Pairing of 8 active spin-½ atoms in shells of a 2:1 prolate trap: quasi-spin bounds

Above three frozen levels, the model keeps six levels at ε = 0, 1, 2, 3, 4, 5 (in model units), with room for Ω = 3, 6, 6, 10, 10, 15 time-reversed pairs. All 8 spin-½ atoms are paired (seniority 0). With p_j pairs in level j, and S₊ = Σ S_j₊ creating a pair in any state,
H = 2 p₂ + 4 p₃ + 6 p₄ + 8 p₅ + 10 p₆ − G S₊S₋, G = 0.1.
Bound the lowest energy E in this sector.

Bounds are rounded outwards (lower ones down, upper ones up), and the terms that go into them to the safe side. Gaps come from the printed numbers, unless stated otherwise.

The levels are quasi-spins 3/2, 3, 3, 5, 5, 15/2, with S_j₊S_j₋ = p_j(Ω_j − p_j + 1). The Fermi sea p = (3, 1, 0, 0, 0, 0) gives E ≤ 2 − 0.1·(3·1 + 1·6) = 1.1. The total quasi-spin is ≤ 25, so its Casimir gives S₊S₋ ≤ 4·47 = 188 and E ≥ 2 − 0.1·188 = −16.8. The state φ that attains 188 fills each level to 2/25, and has energy (2/25)·326 − 18.8 ≤ 7.280.

Two-level pieces. Write H as a sum of five pieces, each with one step of the spectrum and a share of G, so that E is at least the sum of their minima. With q pairs above level k, a piece is tridiagonal in q, for two quasi-spins that Perron–Frobenius makes maximal.
k | piece | quasi-spins | q | lowest ≥
1 | 2 q − 0.032 S₊S₋ | 3/2, 47/2 | 1 to 4 | −0.0660
2 | 2 q − 0.033 S₊S₋ | 9/2, 41/2 | 0 to 4 | −1.8867
3 | 2 q − 0.025 S₊S₋ | 15/2, 35/2 | 0 to 4 | −1.8932
4 | 2 q − 0.009 S₊S₋ | 25/2, 25/2 | 0 to 4 | −0.8826
5 | 2 q − 0.001 S₊S₋ | 35/2, 15/2 | 0 to 4 | −0.1290
Piece 1 has diagonal (0.4, 0.928, 1.584, 2.368) and off-diagonal −0.032·(√276, √540, √528). Shifted by 0.0660, its pivots are 0.466, 0.388, 0.223, 0.010 > 0.
Piece 2 has diagonal (−0.792, −0.046, 0.832, 1.842, 2.984) and off-diagonal −0.033·(√984, √1680, √1872, √1368). Shifted by 1.8867, its pivots are 1.09, 0.862, 0.596, 0.307, 0.024 > 0.
Piece 3 has diagonal (−1.2, 0.15, 1.6, 3.15, 4.8) and off-diagonal −0.025·(√1680, √2652, √2772, √1920). Shifted by 1.8932, its pivots are 0.693, 0.528, 0.357, 0.189, 0.33 > 0.
Summing all five, E ≥ −4.858.

Cooper pairs as bosons. Since p_j ≥ S_j₊S_j₋/Ω_j, Cauchy–Schwarz shows that each pair has at least the energy z, for any z < 0 with G Σ Ω_j/(2ε_j − z) ≤ 1. At z = −1.0242 that sum is 0.1·(3/1.0242 + 6/3.0242 + 6/5.0242 + 10/7.0242 + 10/9.0242 + 15/11.0242) < 1, so E ≥ 4·(−1.0242) ≥ −4.097.

Cauchy–Schwarz. With weights w = 0.19, 0.233, 0.144, 0.162, 0.123, 0.148 of sum 1, S₊S₋ ≤ Σ S_j₊S_j₋/w_j, so H ≥ Σ f_j(p_j) with convex f_j:
f₁ = −(0.1/0.19) p(4 − p), increments −1.579, −0.526, 0.526
f₂ = 2 p − (0.1/0.233) p(7 − p), increments −0.575, 0.283, 1.142, 2.000, 2.858, 3.717
f₃ = 4 p − (0.1/0.144) p(7 − p), increments −0.167, 1.222, 2.611, 4.000, 5.389, 6.778
f₄ = 6 p − (0.1/0.162) p(11 − p), increments −0.173, 1.062, 2.296, 3.531, …, 10.938
f₅ = 8 p − (0.1/0.123) p(11 − p), increments −0.130, 1.496, 3.122, 4.748, …, 14.504
f₆ = 10 p − (0.1/0.148) p(16 − p), increments −0.135, 1.216, 2.568, 3.919, …, 18.784
The 4 smallest increments end at −0.173 (next: −0.167) and give p = (2, 1, 0, 1, 0, 0), so E ≥ −2.1053 − 0.5752 + 0 − 0.1729 + 0 + 0 ≥ −2.854.

Barta. No off-diagonal element of H is positive, so E is at least the least local energy Hψ/ψ of any ψ > 0. With the amplitude Π x_j^p_j on each placement of the 4 pairs, Hψ/ψ = Σ 2ε_j p_j − G[4 + (Σ p_j/x_j)(Σ (Ω_j − p_j) x_j)]. For x = 1, 0.36, 0.215, 0.153, 0.119, 0.097, the five lowest of the 125 fillings p and the highest are
(0, 0, 0, 0, 0, 4): 40 − 0.1·(4 + 41.2372·10.237) ≥ −2.615
(0, 4, 0, 0, 0, 0): 8 − 0.1·(4 + 11.1112·9.185) ≥ −2.606
(3, 1, 0, 0, 0, 0): 2 − 0.1·(4 + 5.7778·7.265) ≥ −2.598
(0, 0, 0, 4, 0, 0): 24 − 0.1·(4 + 26.1438·10.013) ≥ −2.578
(0, 0, 0, 0, 1, 3): 38 − 0.1·(4 + 39.3312·10.215) ≥ −2.577
(2, 0, 0, 0, 0, 2): 20 − 0.1·(4 + 22.6186·8.431) ≥ 0.530
So E ≥ −2.615.

The projected BCS state (S₁₊ + 0.38 S₂₊ + 0.2 S₃₊ + 0.14 S₄₊ + 0.1 S₅₊ + 0.081 S₆₊)⁴|0⟩/4! has a squared norm of about 6.21, the t⁴ coefficient of (1 + t)³ (1 + 0.1444 t)⁶ (1 + 0.04 t)⁶ (1 + 0.0196 t)¹⁰ (1 + 0.01 t)¹⁰ (1 + 0.006561 t)¹⁵. It has ⟨p⟩ ≈ 1.97, 1.12, 0.340, 0.283, 0.146, 0.144 and, from unrounded values, Σ 2ε_j⟨p_j⟩ ≤ 7.8984 and ⟨S₊S₋⟩ ≥ 96.12711, so E ≤ 7.8984 − 0.1·96.12711 ≤ −1.7143. Barta's least and greatest local energies Hψ/ψ for a converged ψ > 0 (125 components, 20 ms) give −1.7375 ≤ E ≤ −1.7374, with ⟨p⟩ ≈ 1.99, 1.11, 0.342, 0.264, 0.150, 0.145. That upper bound is a gain of 2.8374 on the sea, of which this projected state misses 0.81%.

The column G = 0.1 gives the gap from each lower bound above to −1.7374, as a share of that gain. The other two use their own gains, and retuned, unrounded bounds.
method | G = 0.025 | G = 0.1 | G = 0.4 | time
Casimir | 6349% | 531% | 45% | <1 ms
two-level pieces | 1043% | 110% | 2.9% | 90 ms
bosons | 6.3% | 83% | 10% | 0.1 s
Cauchy–Schwarz | 370% | 39% | 10% | 60 ms
Barta | 229% | 31% | 0.31% | 40 ms